Gap between bands −2 and −1 in the continuum model of graphene twisted by 2°, with a sublattice mass

Write wave vectors in the basis of two unit moiré reciprocal vectors, the second 60° anticlockwise of the first, so that G has integer entries and K = (1/3, 1/3). In one valley and in meV, layer 1 has 600 σ·p + 10 σz with p = k + G + K, and layer 2 has 600 σ·p − 10 σz with p = k + G − K. Tunnelling from 2 to 1 is T = Σ (90 + 110 σ·n) exp(iq·r), over q = (−1/3, −1/3), (2/3, −1/3), (−1/3, 2/3), where n is q's direction turned anticlockwise by 90°. Number the bands in order as …, −1, 1, …, continuing from the bare cones. Bound Δ = min E₋₁(k) − max E₋₂(k).

Bounds, including those on ‖W‖ and |k| below, are rounded outwards (lower ones down, upper ones up). Percentages and bounds on Δ come from the printed numbers.

T is 90 times one sum of three phases on its diagonal, and 110 times two others off it, and the three sums' squared sizes add up to 9. So W, which is all of H but the kinetic term, has ‖W‖ ≤ 3√(90² + 110²) + 10 ≤ 437.

H has no lowest level, so a truncated matrix A gives no bound by itself. In the window |E| < 320, and for |k| ≤ 0.578, an omitted wave keeps a margin d = 600(|G ± K| − 0.578) − 437 − 320. If every d is positive, the omitted block of H − E has an inverse between ±1/d, even while W is being switched on. So by the Schur complement, with N states kept, bands −2 and −1 lie between levels N/2 − 1 and N/2 of A − R and the same levels of A + R, where R = Σ W|p⟩⟨p|W/d over the omitted states. A bound counts only if it falls inside the window. Where a coarse search puts the edges:

states | least d | E₋₂ at (1/6, 0), in A | certified | E₋₁ at Γ, in A | certified
24 | 600(√(7/3) − 0.578) − 757 ≈ −187 | −154.88 | no bound | −136.48 | no bound
48 | 600(√(13/3) − 0.578) − 757 ≈ 145 | −154.00 | [−155.0, −152.7] | −135.50 | [−136.6, −134.1]
108 | 600(√(25/3) − 0.578) − 757 ≈ 628 | −153.972 | [−153.973, −153.971] | −135.483 | [−135.484, −135.482]

In A, E₋₂ is too low with 24 or 48 states, and E₋₁ is too low with 24 or 48 states. Threefold rotations leave 1/3 of the zone, a polygon with corners Γ = (0, 0), M′ = (1/2, −1/2), M = (0, 1/2), K′ = (2/3, −1/3) and K = (1/3, 1/3).

k | bare cones | E₋₂ | E₋₁
Γ | −346, −346 | [−172.3, −172.2] | [−135.5, −135.4]
M′ | −173, −173 | [−229.1, −229.0] | [−54.9, −54.8]
K | −346, 0 | [−272.4, −272.3] | [−5.3, −5.2]
K′ | −346, 0 | [−272.4, −272.3] | [−5.3, −5.2]

A is affine in k. On a triangle, the top Ritz value of A + R in the centre's states up to band −2 is convex, and so greatest at a corner. Six triangles give E₋₂ ≤ −112.3:

corners | top Ritz value there
Γ, M, (1/6, 1/6) | −130.0, −216.4, −196.8
Γ, (1/3, −1/6), K | −120.3, −112.3, −232.8
Γ, M′, (1/3, −1/6) | −130.0, −216.4, −196.8
(1/6, 1/6), M, K | −196.8, −213.9, −257.9
(1/3, −1/6), M′, K′ | −196.8, −213.9, −257.9
(1/3, −1/6), K′, K | −159.8, −246.6, −168.8

For E₋₁, add to A − R a large multiple of the projector on the centre's states up to band −2. By its rank, the least eigenvalue is still at most the level that bounds E₋₁. That is concave, and so least at a corner. Six triangles give E₋₁ ≥ −161.2:

corners | least eigenvalue there
Γ, M, (1/6, 1/6) | −158.9, −69.2, −69.2
Γ, (1/3, −1/6), K | −161.2, −142.3, −66.1
Γ, M′, (1/3, −1/6) | −158.9, −69.2, −69.2
(1/6, 1/6), M, K | −69.5, −71.0, −20.4
(1/3, −1/6), M′, K′ | −69.5, −71.0, −20.4
(1/3, −1/6), K′, K | −88.9, −43.5, −122.5

Conversely, E₋₂ ≥ −153.955 at (11/64, 0), found by the bisection below, and E₋₁ ≤ −135.482 at Γ, so Δ ≤ 18.473. The slack is the distance to that, as a share of its size. Now bisect the worst cell repeatedly, each half keeping its parent's bound if that is better.

triangles | max E₋₂ ≤ | min E₋₁ ≥ | Δ ≥ | slack | time
6 + 6 | −112.3 | −161.2 | −48.9 | 365% | 0.2 s
24 + 24 | −151.0 | −141.6 | 9.4 | 49% | 1.3 s
100 + 100 | −153.923 | −135.484 | 18.439 | 0.18% | 4.8 s

So 18.439 ≤ Δ ≤ 18.473 meV. Discarding the cells whose bounds rule them out puts the maximum within 0.06 of (11/64, 0) and the minimum within 0.0023 of Γ, up to symmetry, so the gap is indirect.